Handy–Bessis bounds for the potential −0.25x⁴ + 0.8x on −1 < x < 2

A particle is held in −1 < x < 2 by hard walls, where ψ = 0. It has H = p² + V, with V = −0.25x⁴ + 0.8x and ħ = 2m = 1. Bound the lowest level, E₀.

Bounds, including derived ones, are rounded outwards (lower ones down, upper ones up). Widths and widening factors come from the printed numbers.

The lowest state has no node, so μₜ = ∫xᵗψ dx are the moments of a positive measure. For a test function h, (H − E)h = R with
  R = −h″ + (−0.25x⁴ + 0.8x − E)h.
At E = E₀, ∫Rψ dx = −σ₋h(−1) − σ₊h(2), where σ₋ = |ψ′| at x = −1 and σ₊ = |ψ′| at x = 2. Taking h = xᵗ gives
  −0.25μₜ₊₄ + 0.8μₜ₊₁ − Eμₜ − t(t − 1)μₜ₋₂ + σ₋·(−1)ᵗ + σ₊·2ᵗ = 0
With μ₀ = 1, in terms of E, μ₁, μ₂, μ₃, μ₄ and μ₅,
  σ₊ = (20E − 16μ₁ + 20Eμ₁ − 16μ₂ + 5μ₄ + 5μ₅)/60
  σ₋ = (40E − 32μ₁ − 20Eμ₁ + 16μ₂ + 10μ₄ − 5μ₅)/60
  μ₆ = −8 + 8E − 6.4μ₁ + 4Eμ₁ − 3.2μ₂ − 4Eμ₂ + 3.2μ₃ + 2μ₄ + μ₅
  μ₇ = 8E − 30.4μ₁ + 12Eμ₁ − 9.6μ₂ − 4Eμ₃ + 5.2μ₄ + 3μ₅

Their Hankel matrix must be positive, also when weighted by 2 + x − x². For instance,
  μ₄μ₆ − μ₅² = −8μ₄ + 8Eμ₄ − 6.4μ₁μ₄ + 4Eμ₁μ₄ − 3.2μ₂μ₄ − 4Eμ₂μ₄ + 3.2μ₃μ₄ + 2μ₄² + μ₄μ₅ − μ₅² ≥ 0
Where that fails, some h has R > 0 and is not negative at a wall, which the integral above forbids at E₀. At E = 0.8,
  h = −x² + x + 2.2
  h″ = −2
  R = 0.25x⁶ − 0.25x⁵ − 0.55x⁴ − 0.8x³ + 1.6x² + 0.96x + 0.24
R is positive for −1 < x < 2, with minimum 0.11 at x ≈ −0.259. As h > 0 too, the local energy E + R/h exceeds E, and E₀ > 0.8 (Barta).
At E = 1.23,
  h = −x⁶ − 200x⁵ + 500x⁴ + 330x³ − 4200x² + 2930x + 6800
  h″ = −30x⁴ − 4000x³ + 6000x² + 1980x − 8400
  R = 0.25x¹⁰ + 50x⁹ − 125x⁸ − 83.3x⁷ + 891.23x⁶ − 86.5x⁵ − 2021x⁴ + 234.1x³ + 1510x² − 143.9x + 36
R is positive for −1 < x < 2, with minimum 33 at x ≈ 0.0474. Also h > 0, so E₀ > 1.23.
At E = 1.8,
  h = −x⁴ + 2x³ + 10x² − 11x − 17.6
  h″ = −12x² + 12x + 20
  R = 0.25x⁸ − 0.5x⁷ − 2.5x⁶ + 1.95x⁵ + 7.8x⁴ + 4.4x³ − 14.8x² − 6.28x + 11.68
R is positive for −1 < x < 2, with minimum 2.0 at x ≈ 0.962. Here h(−1) = 0.4 and h(2) = 0.4, and h changes sign at x ≈ −0.981 and 1.98. Kept only where h < 0, so that hR < 0, the test function is a trial state of energy below E, so E₀ < 1.8.
At E = 1.4,
  h = −x⁶ + 6x⁵ − 13x⁴ − 7x³ + 110x² − 69x − 165.9
  h″ = −30x⁴ + 120x³ − 156x² − 42x + 220
  R = 0.25x¹⁰ − 1.5x⁹ + 3.25x⁸ + 0.95x⁷ − 21.3x⁶ − 1.55x⁵ + 84.075x⁴ − 22.2x³ − 53.2x² + 5.88x + 12.26
R is positive for −1 < x < 2, with minimum 0.17 at x ≈ 0.743. Here h(−1) = 0.1 and h(2) = 0.1, and h changes sign just inside the walls, so E₀ < 1.4.
The table has the best bounds found as more moments are used, each with an exactly checked h. Diagonalization guides the search for E. The interval's width is relative to the first excitation energy, E₁ − E₀ ≈ 3.09.

moments up to | matrix size | E₀ | width | seconds
x⁴ | 3 | ≥ −2.5 | — | 0.03
x⁶ | 4 | ≥ 0.97 | — | 0.04
x⁸ | 5 | [1.10, 1.64] | 0.17 | 0.05
x¹⁰ | 6 | [1.24, 1.38] | 0.045 | 0.05
x¹² | 7 | [1.3001, 1.3023] | 7.1×10⁻⁴ | 0.07
x¹⁴ | 8 | [1.30073, 1.30135] | 2.0×10⁻⁴ | 0.06
x¹⁶ | 9 | [1.30103, 1.30119] | 5.2×10⁻⁵ | 0.07
x²⁰ | 11 | [1.30111296, 1.30111366] | 2.3×10⁻⁷ | 0.1

With moments up to x¹⁰: leaving out the matrix weighted by 2 + x − x² widens the interval to [1.21, 1.40], by a factor of 1.4.

Let E* be the lowest level for V = −0.25x⁴ + 0.4x. With test functions h,
  R = −h″ + (−0.25x⁴ + 0.4x − E)h
  −0.25μₜ₊₄ + 0.4μₜ₊₁ − Eμₜ − t(t − 1)μₜ₋₂ + σ₋·(−1)ᵗ + σ₊·2ᵗ = 0
  σ₊ = (20E − 8μ₁ + 20Eμ₁ − 8μ₂ + 5μ₄ + 5μ₅)/60
  σ₋ = (40E − 16μ₁ − 20Eμ₁ + 8μ₂ + 10μ₄ − 5μ₅)/60
  μ₆ = −8 + 8E − 3.2μ₁ + 4Eμ₁ − 1.6μ₂ − 4Eμ₂ + 1.6μ₃ + 2μ₄ + μ₅
At E = 0.8,
  h = −x² + 0.9x + 2.22
  h″ = −2
  R = 0.25x⁶ − 0.225x⁵ − 0.555x⁴ − 0.4x³ + 1.16x² + 0.168x + 0.224
R is positive for −1 < x < 2, with minimum 0.022 at x ≈ 1.59. Also h > 0, so E* > 0.8.
At E = 1.4,
  h = −x⁴ + 2x³ + 10x² − 11x − 17.6
  h″ = −12x² + 12x + 20
  R = 0.25x⁸ − 0.5x⁷ − 2.5x⁶ + 2.35x⁵ + 6.6x⁴ + 1.2x³ − 6.4x² − 3.64x + 4.64
R is positive for −1 < x < 2, with minimum 0.97 at x ≈ 0.759. Here h(−1) = 0.4 and h(2) = 0.4, and h changes sign at x ≈ −0.981 and 1.98, so E* < 1.4.
Moments up to x²⁰ put E* in [1.11116422, 1.1111653], and E* − E₀ in [−0.18994944, −0.18994766].